How a potential on C8 polarizes the rest of cyclooctatetraene

Cyclooctatetraene, C₈H₈, is the planar ring CH–CH–CH–CH–CH–CH–CH–CH, numbered 1 to 8 in that order. The ring atoms lie on a circle in the yz plane, with z pointing from its centre to the middle of C1–C2 and numbers increasing from +z towards +y, and outside bonds are radial. Its bonds, and their symmetric copies, are C1–C2 = 1.35, C2–C3 = 1.47 and C–H = 1.09 Å. Ĥ is the Coulomb Hamiltonian of 8 π electrons (48 more are frozen) in 8 orbitals: π₁² π₂² π₃² π₄² of Hartree–Fock (RHF) in cc-pVDZ, and the 4 virtual π combinations closest to the STO-3G space. Its rounded integrals define a finite-basis problem, not the continuum one. Energies are in Eh, with totals counted from E(RHF) = −307.525 Eh. The Fock levels are π₁ −0.482, π₂ −0.401, π₃ −0.401, π₄ −0.262, π₅ 0.113, π₆ 0.325, π₇ 0.325 and π₈ 0.466. Percentages are uncertified weights of vectors in excitations i → a of the RHF determinant (only the largest are listed).

ψ is the lowest of 468 ¹Ag states (in D₂h), with energy E₀. Let O_b be the number of π electrons on atom b, in Löwdin-orthogonalized projections of the valence STO-3G functions. Adding −εO_a to Ĥ, where a is C8, changes ⟨O_b⟩ by εR_b to first order. Bound R_b, first when b is C7. Bounds are rounded outwards. Widths are taken from the printed bounds; other table entries, intermediate steps and diagnostics use unrounded values.

As an exception, the self-response's ratio to the uncoupled one comes from the printed numbers. Its range is rounded outwards.

R_b = 2⟨f|K⁻¹|g⟩, where K = Ĥ − E₀, and f and g are the parts of O_aψ and O_bψ orthogonal to ψ. An untimed diagonalization, then verified, supplies ψ and the gap in K ⪰ Δ for each symmetry in which f has a part:
symmetry | states | lowest state | Δ | f consists of | ‖f‖ | ‖g‖ | ⟨f, g⟩
¹Ag | 467 | 66% π₄² → π₅² | 0.218 | 42% π₃ → π₇ and 42% π₂ → π₆ | 0.1211 | 0.1211 | 0.0147
¹B₃g | 432 | 94% π₄ → π₅ | 0.216 | 43% π₂ → π₇ and 14% π₁ → π₈ | 0.3928 | 0.3928 | −0.1543
¹B₁u | 432 | 35% π₂ → π₅ | 0.298 | 25% π₂ → π₈ and 25% π₁ → π₇ | 0.3852 | 0.3852 | −0.1484
¹B₂u | 432 | 35% π₃ → π₅ | 0.298 | 24% π₃ → π₈ and 24% π₁ → π₆ | 0.1242 | 0.1242 | 0.0154

For any x and y, with residuals r = f − Kx and s = g − Ky, J = ⟨f, y⟩ + ⟨x, s⟩ is off by ⟨r|K⁻¹|s⟩. As ‖2K⁻¹ − 1/Δ‖ ≤ 1/Δ, R_b lies in 2J + (⟨r, s⟩ ± ‖r‖‖s‖)/Δ, summed over symmetries (Barnsley–Robinson). With x = y = 0 this is (0.01467 ± 0.1211×0.1211)/0.218 + (−0.1543 ± 0.3928×0.3928)/0.216 + (−0.1484 ± 0.3852×0.3852)/0.298 + (0.01542 ± 0.1242×0.1242)/0.298 ≈ [−2.43, 0.24]. Taking x = f/ω, with f's mean excitation energy ω = 0.565, 0.519, 0.539 and 0.547, and y likewise, gives −1.0370 + (8.607×10⁻⁵ ± 0.009278×0.009278)/0.218 + (−0.01113 ± 0.1055×0.1055)/0.216 + (−0.006095 ± 0.07807×0.07807)/0.298 + (0.0006185 ± 0.02487×0.02487)/0.298 ≈ [−1.19, −1.03]. Later rows make J stationary in larger spaces: the span of O_cψ over all atoms c, or excitations of the determinant. Widths are relative to the uncertified R_b = −1.13.
x and y | dimension | ms | 2J | centre shift | ± | R_b | relative width | R_a
x = y = 0 | 0 | 12 | 0 | −1.093 | 1.331 | [−2.43, 0.24] | 236% | [0.00, 2.67]
x ∝ f, y ∝ g | 4 | 13 | −1.037 | −0.07 | 0.074 | [−1.19, −1.03] | 14% | [1.25, 1.41]
span of all O_cψ | 7 | 15 | −1.054 | −0.058 | 0.06 | [−1.18, −1.05] | 12% | [1.27, 1.40]
singles | 16 | 20 | −0.868 | −0.578 | 0.703 | [−2.15, −0.74] | 125% | [1.02, 2.44]
up to doubles | 152 | 20 | −0.872 | −0.577 | 0.662 | [−2.12, −0.78] | 119% | [1.05, 2.39]
up to triples | 568 | 23 | −1.116 | −0.057 | 0.071 | [−1.25, −1.10] | 13% | [1.33, 1.48]
up to quadruples | 1194 | 37 | −1.118 | −0.052 | 0.056 | [−1.23, −1.11] | 11% | [1.33, 1.46]
up to quintuples | 1610 | 53 | −1.13112 | −0.00123 | 0.00156 | [−1.1340, −1.1307] | 0.29% | [1.3528, 1.3560]

Pooling the symmetries, with one gap and total norms, would make the doubles' interval 1.2 times as wide. The 7 vectors made from the correlated ψ give an interval 10 times narrower than the 152 excitations of the determinant.

For all atoms, beside the uncertified sum over uncoupled RHF orbitals:
b | bonds from C8 | ⟨f, g⟩ | uncoupled | x ∝ f, y ∝ g | span of all O_cψ | up to quintuples | first of all the trial spaces to fix the sign
C8 | 0 | 0.3328 | 1.523 | [1.25, 1.41] | [1.27, 1.40] | [1.3528, 1.3560] | x ∝ f, y ∝ g
C1 | 1 | −0.0493 | −0.054 | [−0.26, −0.12] | [−0.25, −0.12] | [−0.2080, −0.2052] | x ∝ f, y ∝ g
C7 | 1 | −0.2726 | −1.318 | [−1.19, −1.03] | [−1.18, −1.05] | [−1.1340, −1.1307] | x ∝ f, y ∝ g
C2, C6 | 2 | 0.0072 | 0.042 | [0.03, 0.17] | [0.04, 0.16] | [0.1199, 0.1227] | x ∝ f, y ∝ g
C3 | 3 | −0.0067 | −0.030 | [−0.16, 0.00] | [−0.15, −0.02] | [−0.1026, −0.0994] | span of all O_cψ
C5 | 3 | −0.0239 | −0.218 | [−0.29, −0.15] | [−0.29, −0.16] | [−0.2462, −0.2434] | x ∝ f, y ∝ g
C4 | 4 | 0.0052 | 0.013 | [−0.01, 0.15] | [0.00, 0.13] | [0.0862, 0.0894] | up to triples

The signs provably alternate with the number of bonds. By the best bounds on R_a, the self-response is 0.88 to 0.90 times the uncoupled one.